From DQG towards DQG+T1+T2, one inequality at a time: H₂PNH, (5e, 5o)

The model geometry is C1, with these bond lengths in Å: P–N 1.65; N–H1 1.02; P–H2 1.42; P–H3 1.43. Angles: H2–P–N 103°, H3–P–N 111°, H1–N–P 113°. Dihedrals: H2–P–N–H1 156°, H3–P–N–H1 52°. H is the Coulomb Hamiltonian of 5 electrons in the 5 natural orbitals of a doublet CASSCF/cc-pVDZ solution, with 10 inner orbitals kept full. This finite model is defined by its integrals in double precision, and its lower bounds say nothing about the continuum.

Orbitals (main atomic weights):
1: σ(P–N); P 3p 41%, N 2p 39%
2: σ(P–N, P–H3); P 3p 37%, H3 1s 37%
3: on N; N 2p 85%
4: σ*(P–N, P–H3); P 3p 31%, H3 1s 28%, P 3s 17%
5: σ*(P–N, P–H3); P 3p 53%, H3 1s 16%, non-valence 11%

The determinant Φ with occupations |22100⟩ and unpaired spins up lies at −396.8731 hartree. E is H's lowest doublet eigenvalue, in millihartree (mEh) from there, and −E will be called the correlation energy. Starting from the DQG lower bound, how much does each short violated inequality of type T1 or T2 buy?

Energy bounds are rounded outwards (lower ones down, upper ones up). The gaps and percentages that follow come from the printed numbers.

⟨H⟩ is linear in the one- and two-electron density matrices (the moments), so its minimum under conditions that every state obeys is a lower bound, here certified in interval arithmetic. The minimizing moments are called the optimum. With annihilators a, occupations n = a†a and their total N, ⟨B†B⟩ ≥ 0 for any linear combination B of monomials aa (D), a†a† (Q) or a†a (G). For aaa (T1) or a†aa (T2), the three-electron terms cancel in ⟨B†B + BB†⟩ ≥ 0. With S_z = S = 1/2, the sum rules are ⟨X(N↑ − 3)⟩ = ⟨X(N↓ − 2)⟩ = ⟨XS₊⟩ = 0 for X = 1 or a†a.

Full CI (75 doublet functions) gives a state Ψ with the leading weights |22100⟩ 0.976, |11111⟩ 0.0055, |02120⟩ 0.0034, |20120⟩ 0.0034, |20102⟩ 0.0022, |12110⟩ 0.0015 and occupations 1.980, 1.976, 1.001, 0.026, 0.017. Ψ proves E ≤ −34.0134 and is numerically exact, so a lower bound's gap to that is its own slack. DQG gives E ≥ −35.238, a gap of 3.6% of the correlation energy, and DQG+T1+T2 gives E ≥ −34.0151 (0.0050%, in 2.7 s). Each step below finds a few monomials that expose a violation in the last optimum, imposes the condition on all their combinations (a small block of its matrix), and minimizes again. Progress is given as a share of the way from DQG to DQG+T1+T2. Moments are uncertified, and those of the DQG optimum include the occupations 1.978, 1.976, 1.001, 0.026, 0.019.

Step 1. The optimum violates T1 on orbitals 1 [σ(P–N)], 2 [σ(P–N, P–H3)] and 4, 5 [σ*(P–N, P–H3)]. Take B₁ = a₅↓a₁↓a₁↑ and B₂ = a₄↓a₂↓a₁↑ (braces are anticommutators).
rounded mean of | Ψ | DQG
{B₁†, B₁} = n₁↑n₁↓n₅↓ + (1−n₁↑)(1−n₁↓)(1−n₅↓) = 1 − n₁↑ − n₁↓ − n₅↓ + n₁↑n₁↓ + n₁↑n₅↓ + n₁↓n₅↓ | 0.00698 | 0.00842
{B₂†, B₂} = n₁↑n₂↓n₄↓ + (1−n₁↑)(1−n₂↓)(1−n₄↓) | 0.00343 | 0.00233
{B₁†, B₂} = [n₁↑ + (1−n₁↑)]a†₁↓a†₅↓a₄↓a₂↓ = a†₁↓a†₅↓a₄↓a₂↓ | 0.00449 | 0.00470
In the last column the cross term's size exceeds the Cauchy–Schwarz limit √(0.00842×0.00233) = 0.00443. For B = B₁ − 2B₂, ⟨B†B + BB†⟩ = 0.00842 + 4×0.00233 − 4×0.00470 = −0.00106, against 0.00274 in Ψ. Then E ≥ −35.233, up by 0.005, and 0.4% of the way.

Step 2. The optimum violates T1 on orbitals 1 [σ(P–N)], 2 [σ(P–N, P–H3)] and 4, 5 [σ*(P–N, P–H3)]. Take B₁ = a₄↑a₂↓a₂↑, B₂ = a₅↑a₂↑a₁↓ and B₃ = a₅↑a₂↓a₁↑.
rounded mean of | Ψ | after step 1
{B₁†, B₁} = n₂↑n₂↓n₄↑ + (1−n₂↑)(1−n₂↓)(1−n₄↑) = 1 − n₂↑ − n₂↓ − n₄↑ + n₂↑n₂↓ + n₂↑n₄↑ + n₂↓n₄↑ | 0.00813 | 0.00870
{B₂†, B₂} = n₁↓n₂↑n₅↑ + (1−n₁↓)(1−n₂↑)(1−n₅↑) | 0.00450 | 0.00381
{B₃†, B₃} = n₁↑n₂↓n₅↑ + (1−n₁↑)(1−n₂↓)(1−n₅↑) | 0.00347 | 0.00278
{B₁†, B₂} = −[n₂↑ + (1−n₂↑)]a†₂↓a†₄↑a₅↑a₁↓ = −a†₂↓a†₄↑a₅↑a₁↓ | −0.00491 | −0.00465
{B₁†, B₃} = [n₂↓ + (1−n₂↓)]a†₂↑a†₄↑a₅↑a₁↑ = a†₂↑a†₄↑a₅↑a₁↑ | 0.00453 | 0.00489
{B₂†, B₃} = [n₅↑ + (1−n₅↑)]a†₁↓a†₂↑a₂↓a₁↑ = a†₁↓a†₂↑a₂↓a₁↑ | −0.00275 | −0.00175
For B = 2B₁ + B₂ − 3B₃, the last column gives ⟨B†B + BB†⟩ = 4×0.00870 + 0.00381 + 9×0.00278 − 4×0.00465 − 12×0.00489 + 6×0.00175 = −0.00315, against 0.01075 in Ψ. Then E ≥ −35.217, up by 0.016, and 1.7% of the way.

Step 3. The optimum violates T1 on orbitals 1 [σ(P–N)], 2 [σ(P–N, P–H3)], 3 [on N] and 4, 5 [σ*(P–N, P–H3)]. Take B₁ = a₅↓a₅↑a₁↑, B₂ = a₄↑a₃↓a₁↑, B₃ = a₅↓a₄↑a₂↑ and B₄ = a₅↑a₄↑a₂↓.
rounded mean of | Ψ | after step 2
{B₁†, B₁} = n₁↑n₅↑n₅↓ + (1−n₁↑)(1−n₅↑)(1−n₅↓) = 1 − n₁↑ − n₅↑ − n₅↓ + n₁↑n₅↑ + n₁↑n₅↓ + n₅↑n₅↓ | 0.00625 | 0.00767
{B₂†, B₂} = n₁↑n₃↓n₄↑ + (1−n₁↑)(1−n₃↓)(1−n₄↑) | 0.00486 | 0.00516
{B₃†, B₃} = n₂↑n₄↑n₅↓ + (1−n₂↑)(1−n₄↑)(1−n₅↓) | 0.00413 | 0.00352
{B₄†, B₄} = n₂↓n₄↑n₅↑ + (1−n₂↓)(1−n₄↑)(1−n₅↑) | 0.00116 | 0.00073
{B₁†, B₂} = [n₁↑ + (1−n₁↑)]a†₅↑a†₅↓a₄↑a₃↓ = a†₅↑a†₅↓a₄↑a₃↓ | −0.00129 | −0.00122
{B₁†, B₃} = [n₅↓ + (1−n₅↓)]a†₁↑a†₅↑a₄↑a₂↑ = a†₁↑a†₅↑a₄↑a₂↑ | 0.00453 | 0.00490
{B₁†, B₄} = −[n₅↑ + (1−n₅↑)]a†₁↑a†₅↓a₄↑a₂↓ = −a†₁↑a†₅↓a₄↑a₂↓ | −0.00016 | −0.00007
{B₂†, B₃} = −[n₄↑ + (1−n₄↑)]a†₁↑a†₃↓a₅↓a₂↑ = −a†₁↑a†₃↓a₅↓a₂↑ | −0.00058 | −0.00007
{B₂†, B₄} = −[n₄↑ + (1−n₄↑)]a†₁↑a†₃↓a₅↑a₂↓ = −a†₁↑a†₃↓a₅↑a₂↓ | −0.00095 | −0.00135
{B₃†, B₄} = [n₄↑ + (1−n₄↑)]a†₂↑a†₅↓a₅↑a₂↓ = a†₂↑a†₅↓a₅↑a₂↓ | 0.00009 | 0.00058
For B = 2B₁ + B₂ − 3B₃ + 3B₄, the last column gives ⟨B†B + BB†⟩ = 4×0.00767 + 0.00516 + 9×0.00352 + 9×0.00073 − 4×0.00122 − 12×0.00490 − 12×0.00007 + 6×0.00007 − 6×0.00135 − 18×0.00058 = −0.00855, against 0.01219 in Ψ. Then E ≥ −35.197, up by 0.020, and 3.4% of the way.

Step 4. The optimum violates T2 on orbitals 1 [σ(P–N)], 2 [σ(P–N, P–H3)], 3 [on N] and 4, 5 [σ*(P–N, P–H3)]. Take B₁ = a†₁↑a₅↓a₃↓, B₂ = a†₂↑a₄↓a₃↓, B₃ = a†₄↑a₃↓a₂↓ and B₄ = a†₅↑a₃↓a₁↓.
rounded mean of | Ψ | after step 3
{B₁†, B₁} = (1−n₁↑)n₃↓n₅↓ + n₁↑(1−n₃↓)(1−n₅↓) = n₁↑ − n₁↑n₃↓ − n₁↑n₅↓ + n₃↓n₅↓ | 0.98279 | 0.98148
{B₂†, B₂} = (1−n₂↑)n₃↓n₄↓ + n₂↑(1−n₃↓)(1−n₄↓) | 0.98011 | 0.98113
{B₃†, B₃} = n₂↓n₃↓(1−n₄↑) + (1−n₂↓)(1−n₃↓)n₄↑ | 0.00592 | 0.00480
{B₄†, B₄} = n₁↓n₃↓(1−n₅↑) + (1−n₁↓)(1−n₃↓)n₅↑ | 0.00389 | 0.00397
{B₁†, B₂} = −[n₃↓ + (1−n₃↓)]a†₂↑a†₅↓a₄↓a₁↑ = −a†₂↑a†₅↓a₄↓a₁↑ | −0.00303 | −0.00269
{B₁†, B₃} = [n₃↓ + (1−n₃↓)]a†₄↑a†₅↓a₂↓a₁↑ = a†₄↑a†₅↓a₂↓a₁↑ | 0.03805 | 0.03576
{B₁†, B₄} = [n₃↓ + (1−n₃↓)]a†₅↑a†₅↓a₁↓a₁↑ = a†₅↑a†₅↓a₁↓a₁↑ | −0.02892 | −0.02753
{B₂†, B₃} = [n₃↓ + (1−n₃↓)]a†₄↑a†₄↓a₂↓a₂↑ = a†₄↑a†₄↓a₂↓a₂↑ | −0.05751 | −0.05676
{B₂†, B₄} = [n₃↓ + (1−n₃↓)]a†₄↓a†₅↑a₂↑a₁↓ = a†₄↓a†₅↑a₂↑a₁↓ | 0.03739 | 0.03880
{B₃†, B₄} = −[n₃↓ + (1−n₃↓)]a†₂↓a†₅↑a₄↑a₁↓ = −a†₂↓a†₅↑a₄↑a₁↓ | −0.00288 | −0.00219
For B = B₁ − 2B₂ − 23B₃ + 12B₄, the last column gives ⟨B†B + BB†⟩ = 0.98148 + 4×0.98113 + 529×0.00480 + 144×0.00397 + 4×0.00269 − 46×0.03576 − 24×0.02753 − 92×0.05676 − 48×0.03880 + 552×0.00219 = −0.15348, against 0.66693 in Ψ. Then E ≥ −35.193, up by 0.004, and 3.7% of the way.

Step 5. The optimum violates T1 on orbitals 1 [σ(P–N)], 2 [σ(P–N, P–H3)] and 4, 5 [σ*(P–N, P–H3)]. Take B₁ = a₅↓a₁↓a₁↑, B₂ = a₄↓a₂↓a₁↑ and B₃ = a₄↑a₂↓a₁↓.
rounded mean of | Ψ | after step 4
{B₁†, B₁} = n₁↑n₁↓n₅↓ + (1−n₁↑)(1−n₁↓)(1−n₅↓) = 1 − n₁↑ − n₁↓ − n₅↓ + n₁↑n₁↓ + n₁↑n₅↓ + n₁↓n₅↓ | 0.00698 | 0.00825
{B₂†, B₂} = n₁↑n₂↓n₄↓ + (1−n₁↑)(1−n₂↓)(1−n₄↓) | 0.00343 | 0.00275
{B₃†, B₃} = n₁↓n₂↓n₄↑ + (1−n₁↓)(1−n₂↓)(1−n₄↑) | 0.00122 | 0.00074
{B₁†, B₂} = [n₁↑ + (1−n₁↑)]a†₁↓a†₅↓a₄↓a₂↓ = a†₁↓a†₅↓a₄↓a₂↓ | 0.00449 | 0.00476
{B₁†, B₃} = −[n₁↓ + (1−n₁↓)]a†₁↑a†₅↓a₄↑a₂↓ = −a†₁↑a†₅↓a₄↑a₂↓ | −0.00016 | 0.00002
{B₂†, B₃} = [n₂↓ + (1−n₂↓)]a†₁↑a†₄↓a₄↑a₁↓ = a†₁↑a†₄↓a₄↑a₁↓ | 0.00006 | 0.00058
For B = B₁ − 2B₂ + B₃, the last column gives ⟨B†B + BB†⟩ = 0.00825 + 4×0.00275 + 0.00074 − 4×0.00476 + 2×0.00002 − 4×0.00058 = −0.00133, against 0.00340 in Ψ. Then E ≥ −35.176, up by 0.017, and 5.1% of the way.

Step 6. The optimum violates T1 on orbitals 1 [σ(P–N)], 2 [σ(P–N, P–H3)], 3 [on N] and 4, 5 [σ*(P–N, P–H3)]. Take B₁ = a₅↑a₁↓a₁↑, B₂ = a₅↑a₃↑a₁↓, B₃ = a₄↑a₂↑a₁↓ and B₄ = a₄↑a₂↓a₁↑, with {B₂†, B₄} = 0.
rounded mean of | Ψ | after step 5
{B₁†, B₁} = n₁↑n₁↓n₅↑ + (1−n₁↑)(1−n₁↓)(1−n₅↑) = 1 − n₁↑ − n₁↓ − n₅↑ + n₁↑n₁↓ + n₁↑n₅↑ + n₁↓n₅↑ | 0.00804 | 0.00889
{B₂†, B₂} = n₁↓n₃↑n₅↑ + (1−n₁↓)(1−n₃↑)(1−n₅↑) | 0.00553 | 0.00522
{B₃†, B₃} = n₁↓n₂↑n₄↑ + (1−n₁↓)(1−n₂↑)(1−n₄↑) | 0.00395 | 0.00343
{B₄†, B₄} = n₁↑n₂↓n₄↑ + (1−n₁↑)(1−n₂↓)(1−n₄↑) | 0.00443 | 0.00331
{B₁†, B₂} = −[n₁↓n₅↑ − (1−n₁↓)(1−n₅↑)]a†₁↑a₃↑ = (1 − n₁↓ − n₅↑)a†₁↑a₃↑ | 0.00170 | 0.00216
{B₁†, B₃} = −[n₁↓ + (1−n₁↓)]a†₁↑a†₅↑a₄↑a₂↑ = −a†₁↑a†₅↑a₄↑a₂↑ | −0.00453 | −0.00487
{B₁†, B₄} = [n₁↑ + (1−n₁↑)]a†₁↓a†₅↑a₄↑a₂↓ = a†₁↓a†₅↑a₄↑a₂↓ | 0.00491 | 0.00476
{B₂†, B₃} = [n₁↓ + (1−n₁↓)]a†₃↑a†₅↑a₄↑a₂↑ = a†₃↑a†₅↑a₄↑a₂↑ | 0.00051 | 0.00026
{B₃†, B₄} = [n₄↑ + (1−n₄↑)]a†₁↓a†₂↑a₂↓a₁↑ = a†₁↓a†₂↑a₂↓a₁↑ | −0.00275 | −0.00204
For B = 2B₁ − B₂ + 2B₃ − 2B₄, the last column gives ⟨B†B + BB†⟩ = 4×0.00889 + 0.00522 + 4×0.00343 + 4×0.00331 − 4×0.00216 − 8×0.00487 − 8×0.00476 − 4×0.00026 + 8×0.00204 = −0.00266, against 0.00885 in Ψ. Then E ≥ −35.146, up by 0.030, and 7.5% of the way.

Step 7. The optimum violates T1 on orbitals 1 [σ(P–N)], 2 [σ(P–N, P–H3)], 3 [on N] and 4, 5 [σ*(P–N, P–H3)]. Take B₁ = a₃↑a₂↓a₂↑, B₂ = a₃↑a₁↓a₁↑, B₃ = a₄↓a₄↑a₃↑ and B₄ = a₅↑a₃↓a₃↑.
rounded mean of | Ψ | after step 6
{B₁†, B₁} = n₂↑n₂↓n₃↑ + (1−n₂↑)(1−n₂↓)(1−n₃↑) = 1 − n₂↑ − n₂↓ − n₃↑ + n₂↑n₂↓ + n₂↑n₃↑ + n₂↓n₃↑ | 0.98223 | 0.98376
{B₂†, B₂} = n₁↑n₁↓n₃↑ + (1−n₁↑)(1−n₁↓)(1−n₃↑) | 0.98390 | 0.98366
{B₃†, B₃} = n₃↑n₄↑n₄↓ + (1−n₃↑)(1−n₄↑)(1−n₄↓) | 0.00787 | 0.00792
{B₄†, B₄} = n₃↑n₃↓n₅↑ + (1−n₃↑)(1−n₃↓)(1−n₅↑) | 0.00104 | 0.00066
{B₁†, B₂} = [n₃↑ + (1−n₃↑)]a†₂↑a†₂↓a₁↓a₁↑ = a†₂↑a†₂↓a₁↓a₁↑ | 0.00377 | 0.00379
{B₁†, B₃} = [n₃↑ + (1−n₃↑)]a†₂↑a†₂↓a₄↓a₄↑ = a†₂↑a†₂↓a₄↓a₄↑ | −0.05751 | −0.05594
{B₁†, B₄} = [n₃↑ + (1−n₃↑)]a†₂↑a†₂↓a₅↑a₃↓ = a†₂↑a†₂↓a₅↑a₃↓ | −0.00781 | −0.01105
{B₂†, B₃} = [n₃↑ + (1−n₃↑)]a†₁↑a†₁↓a₄↓a₄↑ = a†₁↑a†₁↓a₄↓a₄↑ | −0.05824 | −0.06389
{B₂†, B₄} = [n₃↑ + (1−n₃↑)]a†₁↑a†₁↓a₅↑a₃↓ = a†₁↑a†₁↓a₅↑a₃↓ | −0.01112 | −0.00722
{B₃†, B₄} = [n₃↑ + (1−n₃↑)]a†₄↑a†₄↓a₅↑a₃↓ = a†₄↑a†₄↓a₅↑a₃↓ | 0.00175 | 0.00191
For B = B₁ + B₂ + 17B₃ − 18B₄, the last column gives ⟨B†B + BB†⟩ = 0.98376 + 0.98366 + 289×0.00792 + 324×0.00066 + 2×0.00379 − 34×0.05594 + 36×0.01105 − 34×0.06389 + 36×0.00722 − 612×0.00191 = −0.10770, against 0.26004 in Ψ. Then E ≥ −35.142, up by 0.004, and 7.9% of the way.

Step 8. The optimum violates T1 on orbitals 1 [σ(P–N)], 2 [σ(P–N, P–H3)], 3 [on N] and 4, 5 [σ*(P–N, P–H3)]. Take B₁ = a₅↑a₃↓a₁↑, B₂ = a₅↑a₃↓a₂↑, B₃ = a₅↑a₄↑a₁↓ and B₄ = a₅↑a₄↑a₂↓.
rounded mean of | Ψ | after step 7
{B₁†, B₁} = n₁↑n₃↓n₅↑ + (1−n₁↑)(1−n₃↓)(1−n₅↑) = 1 − n₁↑ − n₃↓ − n₅↑ + n₁↑n₃↓ + n₁↑n₅↑ + n₃↓n₅↑ | 0.00651 | 0.00734
{B₂†, B₂} = n₂↑n₃↓n₅↑ + (1−n₂↑)(1−n₃↓)(1−n₅↑) | 0.00618 | 0.00535
{B₃†, B₃} = n₁↓n₄↑n₅↑ + (1−n₁↓)(1−n₄↑)(1−n₅↑) | 0.00121 | 0.00124
{B₄†, B₄} = n₂↓n₄↑n₅↑ + (1−n₂↓)(1−n₄↑)(1−n₅↑) | 0.00116 | 0.00092
{B₁†, B₂} = [n₃↓n₅↑ − (1−n₃↓)(1−n₅↑)]a†₁↑a₂↑ = −(1 − n₃↓ − n₅↑)a†₁↑a₂↑ | 0.00059 | 0.00068
{B₁†, B₃} = [n₅↑ + (1−n₅↑)]a†₁↑a†₃↓a₄↑a₁↓ = a†₁↑a†₃↓a₄↑a₁↓ | 0.00051 | 0.00071
{B₁†, B₄} = [n₅↑ + (1−n₅↑)]a†₁↑a†₃↓a₄↑a₂↓ = a†₁↑a†₃↓a₄↑a₂↓ | 0.00175 | 0.00214
{B₂†, B₃} = [n₅↑ + (1−n₅↑)]a†₂↑a†₃↓a₄↑a₁↓ = a†₂↑a†₃↓a₄↑a₁↓ | −0.00069 | −0.00063
{B₂†, B₄} = [n₅↑ + (1−n₅↑)]a†₂↑a†₃↓a₄↑a₂↓ = a†₂↑a†₃↓a₄↑a₂↓ | −0.00081 | −0.00110
{B₃†, B₄} = [n₄↑n₅↑ − (1−n₄↑)(1−n₅↑)]a†₁↓a₂↓ = −(1 − n₄↑ − n₅↑)a†₁↓a₂↓ | 0.00004 | −0.00028
For B = B₁ − B₂ − B₃ − 3B₄, the last column gives ⟨B†B + BB†⟩ = 0.00734 + 0.00535 + 0.00124 + 9×0.00092 − 2×0.00068 − 2×0.00071 − 6×0.00214 − 2×0.00063 − 6×0.00110 − 6×0.00028 = −0.00295, against 0.00564 in Ψ. Then E ≥ −35.138, up by 0.004, and 8.2% of the way.

Some later steps, taken in the same way:
step | type | the block's lowest eigenvalue | E ≥ | of the way | gap over −E
10 | T1 | −0.00022 | −35.114 | 10% | 3.2%
15 | T1 | −0.00011 | −35.101 | 11% | 3.2%
20 | T1 | −0.000023 | −35.099 | 11% | 3.2%
24 | T1 | −0.000014 | −35.098 | 11% | 3.2%

At step 10, withdrawing the block of step 1, 2, 3, 4, 5, 6, 7 or 8 would cost under 0.001, under 0.001, 0.009, 0.008, under 0.001, 0.035, 0.007 or 0.003 mEh. After step 24 the search finds nothing more to add. After step 24, the whole matrices still have an eigenvalue of −0.0014 in T1 and −0.0022 in T2.